Electrons at fillings 1/4, 3/8 and 3/5 of the n = 1 Landau level, between two metal gates

Spin-polarized electrons on the infinite plane are confined to the n = 1 Landau level, with ν particles per flux quantum. Lengths are in magnetic lengths ℓ, and energies in e²/ℓ. Metal planes lie at distance 1.5 on both sides. The pair potential is v(r) = Σⱼ (−1)ʲ/√(r² + 9j²), summed over all integers j, with transform v̂(k) = 2π tanh(1.5k)/k. The level's form factor is F = 1 − (1/2)x, with x = k². We bound ε, the least interaction energy per particle less the uniform mean field, in this projected model.

Bounds are rounded outwards: lower ones and their terms down, and upper ones (the trial states' energies) up. Gaps and percentages come from the printed numbers.

The guiding centres Rⱼ have a structure factor s = ⟨|Σⱼ exp(ik·Rⱼ)|²⟩/N ≥ 0, averaged over angles and without the mean density's peak. Write x = k² and [f] = ∫s f exp(−x/2) dx. A particle has on average aₘ = 2ν − 2(−1)ᵐ + [Lₘ] ≥ 0 partners of relative angular momentum m, with Laguerre's Lₘ(x). The statistics make aₘ = 0 for even m. Pairs of holes can't be negative in number either, so aₘ ≥ 8 − 4/ν for odd m. With U = (1 − (1/2)x)² v̂/(4π), ε = ε₀ + [U]/2, where ε₀ = −½∫U exp(−x/2) dx = −0.29620, rounded down. Since s ≥ 0, any W ≤ U has [W] ≤ [U]. A certificate is a W whose moment the constraints bound from below. Interval arithmetic proves each inequality for all x > 0.

Those are the pair constraints. For three-fermion operators O, ⟨O†O + OO†⟩ ≥ 0 gives matrix conditions on the same unknowns. T2 is for a pair with odd m and a hole with angular momentum j about it, up to some m + j. Its diagonal is aₘ/4 + [ψ] ≥ 1, where ψ = 2(i!/(i + l)!) xˡ Lᵢ⁽ˡ⁾(x)² exp(−x/2), i = min(m, j) and l = |m − j|. T1 is for three particles, up to some total angular momentum, and starts with 3a₁ + a₃ ≥ 16 − 16/(3ν).

ν = 1/4. Use T2 for m = 1 and j = 2, with ψ = x(2 − x)² exp(−x/2).
W = 0.0987L₀ + 0.008925L₁ + 0.0875L₂ + 0.0072L₃ + 0.0293ψ = 0.202325 − 0.205525x + 0.1091x²/2 − 0.0072x³/6 + 0.0293ψ ≤ U

x | 0.5 | 1 | 2 | 4 | 7.1 | 10.8 | 15
U | 0.3126 | 0.1131 | 0 | 0.2488 | 1.219 | 2.945 | 5.454
W | 0.1387 | 0.0679 | −0.0001 | 0.2397 | 1.219 | 2.944 | 5.384

So [W] = 0.36945 − 0.40465ν + 0.0016a₁ + 0.0072a₃ + 0.0293(a₁/4 + [ψ] − 1), and ε ≥ −0.29620 + 0.13414 = −0.16206.

ν = 3/8. Use T2 for m = 1 and j = 2, with ψ = x(2 − x)² exp(−x/2). The optimum with pair constraints alone violates it, with a₁/4 + [ψ] = 0.726.
W = 0.096L₀ + 0.00775L₁ + 0.086L₂ + 0.007L₃ + 0.031ψ = 0.19675 − 0.20075x + 0.107x²/2 − 0.007x³/6 + 0.031ψ ≤ U

x | 0.5 | 1 | 2 | 4 | 6.4 | 12.4
U | 0.3126 | 0.1131 | 0 | 0.2488 | 0.9556 | 3.839
W | 0.1368 | 0.0671 | −0.0001 | 0.2422 | 0.9540 | 3.794

So [W] = 0.3655 − 0.3935ν + 0.007a₃ + 0.031(a₁/4 + [ψ] − 1), and ε ≥ −0.29620 + 0.10896 = −0.18724.

ν = 3/5. Use T2 for m = 1 and j = 2, with ψ = x(2 − x)² exp(−x/2). The optimum with pair constraints alone violates it, with a₁/4 + [ψ] = 0.803.
W = 0.1L₀ + 0.011L₁ + 0.087L₂ + 0.007L₃ + 0.032ψ = 0.205 − 0.206x + 0.108x²/2 − 0.007x³/6 + 0.032ψ ≤ U

x | 0.5 | 1 | 1.9 | 4 | 6.4 | 12.3
U | 0.3126 | 0.1131 | 0.0009 | 0.2488 | 0.9556 | 3.781
W | 0.1434 | 0.0712 | 0.0008 | 0.2396 | 0.9542 | 3.759

So [W] ≥ 0.13911 + 0.006(a₃ − 4/3) + 0.032(a₁/4 + [ψ] − 1) + 0.001(3a₁ + a₃ − 64/9), and ε ≥ −0.29620 + 0.06955 = −0.22665.

Upper bounds come from Hartree–Fock states. Uniform occupation gives νε₀, and each density wave adds its direct energy less its exchange. Laughlin's 1/p state has aₘ = 0 for m < p, so its energy is at most the largest that the constraints then allow. One crystal with nearly the same aₘ as another is left out.

State | ν = 1/4 | ν = 3/8 | ν = 3/5
uniform occupation | −0.0740 | −0.1110 | −0.1777
stripes | −0.1245 (period 4.9) | −0.1582 (period 4.9) | −0.2082 (period 4.9)
triangular Wigner crystal | −0.1380 | −0.1578 | −0.2065 (of holes)
triangular crystal of 2-particle bubbles | −0.1139 | −0.1610 | −0.2102 (of holes)
Laughlin fluid | −0.0525 (1/3 with quasiholes) | – | –
triangular crystal of 3-particle bubbles | – | −0.1427 | −0.2003 (of holes)
domains of Laughlin's 1/3 and 2/3 | – | −0.1108 | −0.1733

Optimized lower bounds follow, first from the pair constraints up to a given m, and last with one group of them left out.

Constraints | ν = 1/4 | ν = 3/8 | ν = 3/5 | Time
s ≥ 0 alone | −0.2962 | −0.2962 | −0.2962 | –
m ≤ 1 | −0.2962 | −0.2962 | −0.2962 | 0.03 s
m ≤ 3 | −0.1637 | −0.1911 | −0.2296 | 0.03 s
m ≤ 5 | −0.1581 | −0.1908 | −0.2295 | 0.06 s
m ≤ 7 | −0.1581 | −0.1905 | −0.2293 | 0.05 s
m ≤ 11 | −0.1576 | −0.1902 | −0.2291 | 0.07 s
m ≤ 15 | −0.1572 | −0.1901 | −0.2290 | 0.1 s
m ≤ 19 | −0.1571 | −0.1900 | −0.2290 | 0.1 s
pairs and T1 to 15 | −0.1571 | −0.1886 | −0.2271 | 0.2 s
pairs and T2 to 4 | −0.1571 | −0.1865 | −0.2263 | 0.1 s
pairs and T2 to 10 | −0.1556 | −0.1809 | −0.2225 | 0.4 s
pairs and T1 to 15 and T2 to 16 | −0.1523 | −0.1783 | −0.2208 | 1.1 s
m ≤ 19 without the statistics' zeros | −0.1576 | −0.1904 | −0.2293 | –
m ≤ 19 without aₘ ≥ 0 | −0.1768 | −0.1967 | −0.2290 | –
m ≤ 19 without hole pairs | – | – | −0.2323 | –

With gaps relative to the best trial state's gain over uniform occupation:
At ν = 1/4, −0.1523 ≤ ε ≤ −0.1380 (22%); T1 and T2 close 25% of the gap that pairs leave.
At ν = 3/8, −0.1783 ≤ ε ≤ −0.1610 (35%); T1 and T2 close 40% of the gap that pairs leave.
At ν = 3/5, −0.2208 ≤ ε ≤ −0.2102 (33%); T1 and T2 close 44% of the gap that pairs leave.

The first amplitudes at the relaxations' optima are uncertified, and 0 means under 0.0005.

m | 1 | 3 | 5 | 7
pseudopotential Vₘ | 0.119 | 0.0687 | 0.0215 | 0.00877
ν = 1/4: aₘ with pair constraints | 0 | 0 | 0.60 | 5.27
with T1 and T2 | 0 | 0 | 2.23 | 1.33
in the best trial state | 0.06 | 0.54 | 1.42 | 1.78
ν = 3/8: aₘ with pair constraints | 0.45 | 0 | 5.11 | 1.58
with T1 and T2 | 0.89 | 0.11 | 2.95 | 1.71
in the best trial state | 1.09 | 0.66 | 1.48 | 1.92
ν = 3/5: aₘ with pair constraints | 1.76 | 1.33 | 4.77 | 2.47
with T1 and T2 | 2.01 | 1.50 | 3.32 | 2.53
in the best trial state | 2.09 | 1.91 | 2.45 | 2.71